Three charges in a plane: a moment bootstrap for the energy, and which identities to add

Particles 1, 2 and 3 move in the xy plane with masses 1, 10 and 0.5 and charges −1, −1 and 1.5, and their centre of mass is at rest. The distances of 1 and 2 from 3 are a and b, and from each other u. Throughout, ∇² stands for Σ∇ᵢ²/mᵢ and ∇f·∇g for Σ∇ᵢf·∇ᵢg/mᵢ, summed over the moving particles. E is the ground-state energy. In units with ħ = 1, in which the Coulomb energy of unit charges at unit distance is 1,
  H = −∇²/2 + V, with V = −3/(2a) − 3/(2b) + 1/u.
A large variational calculation gives E ≈ −2.6571 (computed), and the continuum starts at −15/7. The task is to prove a lower bound without a basis set.

The configurations are |a − b| ≤ u ≤ a + b. The cosines of the triangle's angles at 1, 2 and 3 are c₁ = (a² + u² − b²)/(2au), c₂ = (b² + u² − a²)/(2bu) and c = (a² + b² − u²)/(2ab). The lowest state is unique and has no nodes, so it is a function of a, b and u. With Δ = ∇²,
  |∇a|² = 3, |∇b|² = 21/10, |∇u|² = 11/10, ∇a·∇b = 2c, ∇a·∇u = c₁, ∇b·∇u = c₂/10, Δa = 3/a, Δb = 21/(10b), Δu = 11/(10u).

Let ψ be the lowest state, ⟨X⟩ the mean of X with weight |ψ|², and g = ∇ ln ψ. For any function f, ⟨f(H − E)⟩ = 0, which after integrating by parts reads
  ⟨f|g|²/2 + f(V − E) − Δf/4⟩ = 0.
For any vector field Y, integrating by parts gives
  ⟨Y·g + div Y/2⟩ = 0,
where div(h∇v) = ∇h·∇v + hΔv. Here Y and ∇f must stay bounded near the charges, have no jumps, and grow at most like a power, so that no boundary term is left. The bootstrap keeps a few of these identities, forgets that they come from a wave function, and allows any probability distribution of the configuration and of g that satisfies them. The bound is the lowest energy of any allowed distribution. An identity that this distribution already satisfies can't improve it alone. One that it violates may not either, if other distributions tie with it. To prove a bound, add the identities with multipliers, so that f and Y become sums, and κ multiplies the virial theorem, ⟨|g|²/2 − V′/2⟩ = 0, where V′ is the derivative of V with respect to a dilation, which multiplies each term by its degree in length. Completing the square in g gives
  ⟨f(V − E) − κV′/2 − Δf/4 + div Y/2 − |Y|²/(2(f + κ))⟩ ≤ 0, provided that f ≥ 0 and f + κ ≥ 0.
So if the function in these brackets is nowhere negative with E₀ in place of E, then (E − E₀)⟨f⟩ ≥ 0, and E ≥ E₀. “Proved” means that this was verified rigorously for all configurations by Bernstein subdivision. Proved bounds are rounded down, and the gaps and their percentages come from the bounds and E as printed. Limits are for ε → 0⁺, and a vanishing probability can still add to a mean that is large there. The distributions are rounded, so they meet even the kept identities only to within about 3% of their terms.

Each round scans a list of 28 simple identities for single additions, taking each f with its matching Y. It also looks for groups, by adding all the identities up to some degree and, if they gain, dropping the least useful in turn. It sets aside additions that gain too little, are numerically doubtful, or would bring more than 8 new identities or 20 in all. Of the rest it keeps the one with the largest estimate of ln(old gap/new gap)/(n + 1), even if another has a better bound. Here n is the number of identities added, and the gap is to the computed E. Any other additions shown are picked afterwards, and only if their bounds are worse and don't nearly tie. The tests on the distributions also come afterwards, and play no part in the choice.

Start with (1), (2) and (3):
  (1) f = 1: ⟨|g|²⟩/2 − 3⟨1/a⟩/2 − 3⟨1/b⟩/2 + ⟨1/u⟩ − E = 0.
  (2) Y = ∇a: ⟨∇a·g⟩ + 3⟨1/a⟩/2 = 0.
  (3) Y = ∇b: ⟨∇b·g⟩ + 21⟨1/b⟩/20 = 0.
With f = 1 and Y = ∇a + 1.43∇b, E ≥ −6.6 is proved, which leaves a gap of 3.9 to the computed E.
The allowed distribution with the lowest energy is about this one (computed), which no wave function has:
  probability 1 at a = 1, b = 1/ε + 1, u = 1/ε (particle 2 far away, in line on the same side of 3), with g = −∇a − 1.43∇b
  probability 4.8ε at a = 1 + ε, b = ε, u = 1 (particle 2 at 3, in line on the same side of 3), with g = −∇a − 1.43∇b
  probability 2.9ε at a = ε, b = 1 + ε, u = 1 (particle 1 at 3, in line on the same side of 3), with g = −∇a − 1.43∇b

Round 1. Some of the candidate identities, tested on this distribution with E = −6.6:
  (4) The virial theorem, from ⟨[H, G]⟩ = 0 for the generator G of dilations: ⟨|g|²⟩/2 − 3⟨1/a⟩/4 − 3⟨1/b⟩/4 + ⟨1/u⟩/2 = 0.
    Here the left side is 6.51 − 2.93 − 3.60 + 0 ≈ −0.02.
  (5) Y = ∇u: ⟨∇u·g⟩ + 11⟨1/u⟩/20 = 0.
    Here the left side is 0.857 + 0 ≈ 0.857.
  (6) f = u: ⟨u|g|²⟩/2 − 11⟨1/u⟩/40 + 1 − 3⟨u/a⟩/2 − 3⟨u/b⟩/2 − E⟨u⟩ = 0.
    Here the left side tends to +∞.
  (7) Y = u∇b: ⟨u∇b·g⟩ + 21⟨u/b⟩/20 + ⟨c₂⟩/20 = 0.
    Here the left side tends to −∞.
  (8) Y = u∇u: ⟨u∇u·g⟩ + 11/10 = 0.
    Here the left side tends to +∞.
  (9) Y = b∇a: ⟨b∇a·g⟩ + 3⟨b/a⟩/2 + ⟨c⟩ = 0.
    Here the left side tends to −∞.
  (10) Y = b∇b: ⟨b∇b·g⟩ + 21/10 = 0.
    Here the left side tends to −∞.
  (11) f = a: ⟨a|g|²⟩/2 − 3⟨1/a⟩/4 − 3/2 − 3⟨a/b⟩/2 + ⟨a/u⟩ − E⟨a⟩ = 0.
    Here the left side is 6.51 − 2.93 − 1.50 − 7.20 + 0 + 6.60 ≈ 1.48.
  (12) Y = a∇b: ⟨a∇b·g⟩ + 21⟨a/b⟩/20 + ⟨c⟩ = 0.
    Here the left side is −5.00 + 5.04 + 1.00 ≈ 1.04.
Adding identities to those kept so far would give (computed):
  (4): no gain (meaning under about 1% of what is left to gain)
  (5): no gain
  (6), (7), (8), (9), (10), (11) and (12): E ≥ −3.4
Keep (6), (7), (8), (9), (10), (11) and (12). Leaving one of them out would give, for example (computed):
  (6), (7), (8), (9), (10) and (11) alone: E ≥ −3.8
  (6), (7), (8), (9), (11) and (12) alone: E ≥ −4.5
With f = 1 + a + 1.56u and Y = (1.51 + 1.62b)∇a + (1.7 + 1.2a − 1.4b + 2.5u)∇b + 2.2u∇u, E ≥ −3.37 is proved, which leaves a gap of 0.71.

Round 2. Some of the candidate identities:
  (13) Y = u∇a: ⟨u∇a·g⟩ + 3⟨u/a⟩/2 + ⟨c₁⟩/2 = 0.
  (14) Y = b∇u: ⟨b∇u·g⟩ + 11⟨b/u⟩/20 + ⟨c₂⟩/20 = 0.
  (15) Y = a∇a: ⟨a∇a·g⟩ + 3 = 0.
  (16) f = bu: ⟨bu|g|²⟩/2 − 11⟨b/u⟩/40 − 21⟨u/b⟩/40 − 3⟨bu/a⟩/2 + ⟨b⟩ − 3⟨u⟩/2 − ⟨c₂⟩/20 − E⟨bu⟩ = 0.
  (17) Y = bu∇a: ⟨bu∇a·g⟩ + 3⟨bu/a⟩/2 + ⟨bc₁⟩/2 + ⟨uc⟩ = 0.
  (18) Y = bu∇b: ⟨bu∇b·g⟩ + 21⟨u⟩/10 + ⟨bc₂⟩/20 = 0.
Adding identities to those kept so far would give (computed):
  (13): E ≥ −3.32
  (14): no gain
  (5): E ≥ −3.31
  (15): E ≥ −3.23
  (16), (17) and (18): E ≥ −3.19
  (13) and (15): E ≥ −3.02
  (4): E ≥ −3.30
Keep (13) and (15). With f = 1 + 0.13a + 1.82u and Y = (1.07 − 0.9a + 0.92b + 0.9u)∇a + (1.5 + a − 0.8b + 1.8u)∇b + 2.1u∇u, E ≥ −3.03 is proved, which leaves a gap of 0.37.

Round 3. Some of the candidate identities:
  (19) f = u²: ⟨u²|g|²⟩/2 − 11/10 − 3⟨u²/a⟩/2 − 3⟨u²/b⟩/2 + ⟨u⟩ − E⟨u²⟩ = 0.
  (20) Y = u²∇b: ⟨u²∇b·g⟩ + 21⟨u²/b⟩/20 + ⟨uc₂⟩/10 = 0.
  (21) f = b²: ⟨b²|g|²⟩/2 − 21/10 − 3⟨b²/a⟩/2 + ⟨b²/u⟩ − 3⟨b⟩/2 − E⟨b²⟩ = 0.
  (22) Y = b²∇a: ⟨b²∇a·g⟩ + 3⟨b²/a⟩/2 + 2⟨bc⟩ = 0.
  (23) Y = ab∇a: ⟨ab∇a·g⟩ + 3⟨b⟩ + ⟨ac⟩ = 0.
Adding identities to those kept so far would give (computed):
  (5): E ≥ −2.97
  (4), (5), (19), (20), (21), (22) and (23): E ≥ −2.82
  (4): E ≥ −3.01
Keep (4), (5), (19), (20), (21), (22) and (23). Leaving one of them out would give, for example (computed):
  (5), (19), (20), (21), (22) and (23) alone: E ≥ −2.85
  (4), (5), (19), (20), (21) and (22) alone: E ≥ −2.84
With f = 1 + 0.47a + 2.07u + 0.27b² + 0.13u², Y = (1.739 − 0.7a + 1.54b + 0.54u − 0.15ab + 0.4b²)∇a + (2.11 + 1.5a − 0.7b + 2.1u + 0.2u²)∇b + (3.57u − 1.5)∇u and κ = 0.9, E ≥ −2.826 is proved, which leaves a gap of 0.17.
One more round was tried, but did not end in a better proved bound.

With 19 identities, the gap is 4.3% of the first one, and 33% of the binding energy.